The spin of five strongly repelling electrons on a seven-site cluster with 11 bonds

The seven sites have one orbital each, and the 11 bonds are 1–2–3–4–5–6, 1–3, 1–6, 2–4, 2–6, 3–5 and 4–7. The Hamiltonian is H = −t Σ hᵢⱼ + U Σ nᵢ↑nᵢ↓, where hᵢⱼ = Σσ (c†ᵢσ cⱼσ + h.c.) hops along a bond. Here t = 1, so energies are in units of t.

This finite Hubbard model holds five electrons, and E(S) is its lowest energy with total spin S. Which spin does the ground state have at large U, and from which U on can that be proved?

Each U that suffices for the proof is rounded up, as are bounds marked ≤. Ratios come from the printed numbers.

The one-electron levels are −3.43468, −1.10509, −0.26208, 0, 0.74413, 1.77704 and 2.28067. The fully polarized state fills the lowest five, for an energy of −4.0577 at any U. Let T be the hopping, P project on states with no doubly occupied site, and Q = 1 − P. At U = ∞ only PTP is left.

S | multiplets in P | in Q | lowest of T | lowest of PTP
1/2 | 105 | 385 | −9.3416 | −4.67787
3/2 | 84 | 140 | −8.2365 | −4.66930
5/2 | 21 | 0 | −4.0577 | −4.05771

The doublet wins at U = ∞, and since that state feels no repulsion, its energy E* ≈ −4.67787 is an upper bound at every U. For another spin, let γ be the height of PTP above E*, and κ the depth of T below E*, so that Q(H − E*)Q ≥ U − κ. With B = QTP, the Schur complement shows that this spin lies above E* once U > κ + ‖B(PTP − E*)⁻¹B†‖, and more crudely once U > κ + ‖B‖²/γ. For S = 3/2 the crude value is about 3.5586 + 16.145/0.00857. Keeping all of QHQ gives the exact U at which the spin passes E*. Each value is rounded up and verified (0.04 s in all), and covers every larger U. S = 5/2 has no states in Q, and stays above E*.

S | κ | γ | ‖B‖² | U that suffices: crude | with the resolvent | with all of QHQ
3/2 | 3.5586 | 0.00857 | 16.145 | 1888 | 1636 | 1631

So the ground state is a doublet for every U ≥ 1631. The crude test asks for 1.16 times that, and the resolvent for 1.00 times. The doublet's own energy is lower at finite U, and an upper bound found at one U holds for all smaller U. Using it in place of E* extends the proof a step at a time.

from U | E(1/2) ≤ | first other spin to reach it | proved down to U
1631 | −4.6873 | 3/2 | 776
776 | −4.6977 | 3/2 | 491
491 | −4.7092 | 3/2 | 350
350 | −4.7217 | 3/2 | 266
266 | −4.7355 | 3/2 | 210
210 | −4.7508 | 3/2 | 171
171 | −4.7674 | 3/2 | 142
142 | −4.7855 | 3/2 | 119

Together these prove S = 1/2 for all U ≥ 119, where we stop. Uncertified values of E(S) − E*, for the spins that depend on U, are:

U | S = 1/2 | S = 3/2
10 | −1.339 | −1.139
20 | −0.723 | −0.631
50 | −0.301 | −0.262
100 | −0.152 | −0.129
200 | −0.077 | −0.061
500 | −0.031 | −0.019
1000 | −0.015 | −0.005

Other electron numbers N < 7 go the same way. Near ties at U = ∞ are left undecided.

N | E* | other S | κ | γ | ‖B‖² | U with the resolvent | with all of QHQ
2 | −5.6023 (S = 0) | 1 | −1.0625 | 1.0625 | 0.00 | 0 | 0
3 | −6.0284 (S = 1/2) | 3/2 | −1.2266 | 1.2266 | 0.00 | 0 | 0
4 | −5.5347 (S = 0) | 1 | 2.7018 | 0.0108 | 16.25 | 1135 | 1129
4 | the same | 2 | −0.7329 | 0.7329 | 0.00 | 0 | 0
6 | −2.984 (S = 0 or 1, within 0.01) | – | – | – | – | – | –